Ground-state bootstrap of a Kerr oscillator with three-photon driving

A bosonic mode a has, with no cut-off on the number of quanta,
  H = 0.25a†³a³ − 0.5a†²a² − 2a†a − 0.5(a†³ + a³).
Bound its lowest eigenvalue E₀ on both sides.

Bounds, including derived ones, are rounded outwards (lower ones down, upper ones up). Widths and growth factors come from the printed numbers, and keep two significant digits.

H conserves a†a modulo 3. Means are taken in a ground state, averaged over all phase rotations that fix H and complex conjugation, so they are real. The equation of motion is
  [a, H] = 0.75a†²a³ − a†a² − 1.5a†² − 2a
For y(m, n) = ⟨a†ᵐaⁿ⟩, stationarity is the recursion
  0.75(m − n) y(m + 2, n + 2) + 0.25(m − n)(3m + 3n − 7) y(m + 1, n + 1) + 1.5n y(m + 2, n − 1) − 1.5m y(m − 1, n + 2) + 0.25(m − n)(m² + mn + n² − 5m − 5n − 4) y(m, n) + 1.5n(n − 1) y(m + 1, n − 2) − 1.5m(m − 1) y(m − 2, n + 1) + 0.5n(n − 2)(n − 1) y(m, n − 3) − 0.5m(m − 2)(m − 1) y(m − 3, n) = 0
Some of its first cases, as ⟨[O, H]⟩ = 0, are
  O = a³: 2.25⟨a†²a⁵⟩ + 1.5⟨a†a⁴⟩ − 4.5⟨a†²a²⟩ − 7.5⟨a³⟩ − 9⟨a†a⟩ − 3 = 0
  O = a†a⁴: 2.25⟨a†³a⁶⟩ + 6⟨a†²a⁵⟩ + 1.5⟨a⁶⟩ − 6⟨a†³a³⟩ − 6⟨a†a⁴⟩ − 18⟨a†²a²⟩ − 12⟨a†a⟩ = 0
No operator lowers the ground energy, so ⟨O†[H, O]⟩ ≥ 0:
  O = a: −0.75⟨a†³a³⟩ + ⟨a†²a²⟩ + 1.5⟨a³⟩ + 2⟨a†a⟩ ≥ 0
  O = a†: 0.75⟨a†³a³⟩ + 1.25⟨a†²a²⟩ − 1.5⟨a³⟩ − 4⟨a†a⟩ − 2 ≥ 0
  O = a†a: 4.5⟨a³⟩ ≥ 0
  O = a²: −1.5⟨a†⁴a⁴⟩ + 0.5⟨a†³a³⟩ + 3⟨a†a⁴⟩ + 5⟨a†²a²⟩ + 3⟨a³⟩ ≥ 0
  O = a†²: 1.5⟨a†⁴a⁴⟩ + 11.5⟨a†³a³⟩ − 3⟨a†a⁴⟩ + 10⟨a†²a²⟩ − 9⟨a³⟩ − 23⟨a†a⟩ − 10 ≥ 0

For a short certificate, H equals −11.1 + Σ v†Gv, where the positive pivots of G's Gaussian elimination show that it is a sum of squares:
  v = (a³, a†a, 1), G = [0.0292, 0.104, −0.5622; 0.104, 0.3785, −2.03515; −0.5622, −2.03515, 11.0016], pivots ≈ 0.029, 0.0081, 0.044
    v†Gv = 0.0292a†³a³ + 0.104(a†⁴a + a†a⁴) + 0.3785a†²a² − 0.5622(a†³ + a³) − 3.6918a†a + 11.0016
  v = (a†a², a†², a), G = [0.2208, −0.104, −0.57425; −0.104, 0.0492, 0.2702; −0.57425, 0.2702, 1.495], pivots ≈ 0.22, 2.1×10⁻⁴, 0.0011
    v†Gv = 0.2208a†³a³ − 0.104(a†⁴a + a†a⁴) − 0.8785a†²a² + 0.0622(a†³ + a³) + 1.6918a†a + 0.0984
So E₀ ≥ −11.1.

By themselves, squares O†O with O above degree 3 add nothing, since their leading terms can't cancel. They count in the rows that impose both ⟨O†O⟩ ≥ 0 and ⟨O†[H, O]⟩ ≥ 0. The table has the least and greatest ⟨H⟩ that the constraints allow, for all O up to a degree, from exactly checked semidefinite duals. The width between them is relative to 1.60, the best upper bound's gain over the best coherent state, whose energy is about −9.058.

constraints | free moments | lower | upper | width | seconds
squares only | 6 | −11.04 | none | — | 0.02
both, degree 3 | 9 | −11.04 | −2.35 | 5.4 | 0.06
both, degree 4 | 11 | −10.86 | −5.24 | 3.5 | 0.07
both, degree 5 | 13 | −10.6625 | −10.10 | 0.35 | 0.1
both, degree 6 | 16 | −10.65843391 | −10.30 | 0.22 | 0.1
both, degree 7 | 18 | −10.65843327 | −10.6571 | 8.3×10⁻⁴ | 0.3
both, degree 8 | 20 | −10.65843327 | −10.65843326 | 6.3×10⁻⁹ | 0.5

A trial state with 70 oscillator states gives E₀ ≤ −10.65843326. With constraints left out at degree 7, each bound's distance from the opposite end of the best interval, [−10.65843327, −10.65843326], grows by the factor in brackets:

restriction | lower | upper
O above degree 3 only annihilates | −10.83 (×1.7×10⁷) | −4.41 (×4700)
O above degree 3 has at most one creation operator | −10.727 (×6.9×10⁶) | −6.16 (×3400)
⟨O†[H, O]⟩ ≥ 0 only to degree 6, stationarity kept | −10.65843327 (×1.0) | −10.37 (×220)
⟨O†O⟩ only to degree 6 | −10.65843327 (×1.0) | −10.39 (×200)

With ⟨H⟩ at most the trial state's energy, the constraints bound other means, beside uncertified values.

mean of | certified at degree 7 | an optimum with squares only
a†a | [3.98771, 3.98772] | 4.01
a†²a² | [13.13845, 13.13846] | 12.80

The best coherent state, rounded to a = 1.8, gives E₀ ≤ −9.057. On the Fock states |1⟩, |4⟩, |7⟩, |10⟩,
  H = [−2, −√6, 0, 0; −√6, −8, −0.5√210, 0; 0, −0.5√210, 17.5, −6√5; 0, 0, −6√5, 115],
and the vector (0.28, 1, 0.27, 0.03) gives E₀ ≤ −10.6572. The ratio ⟨a†²a²⟩/⟨a†a⟩² is in [0.8262, 0.8263], so the number distribution is narrower than Poisson's.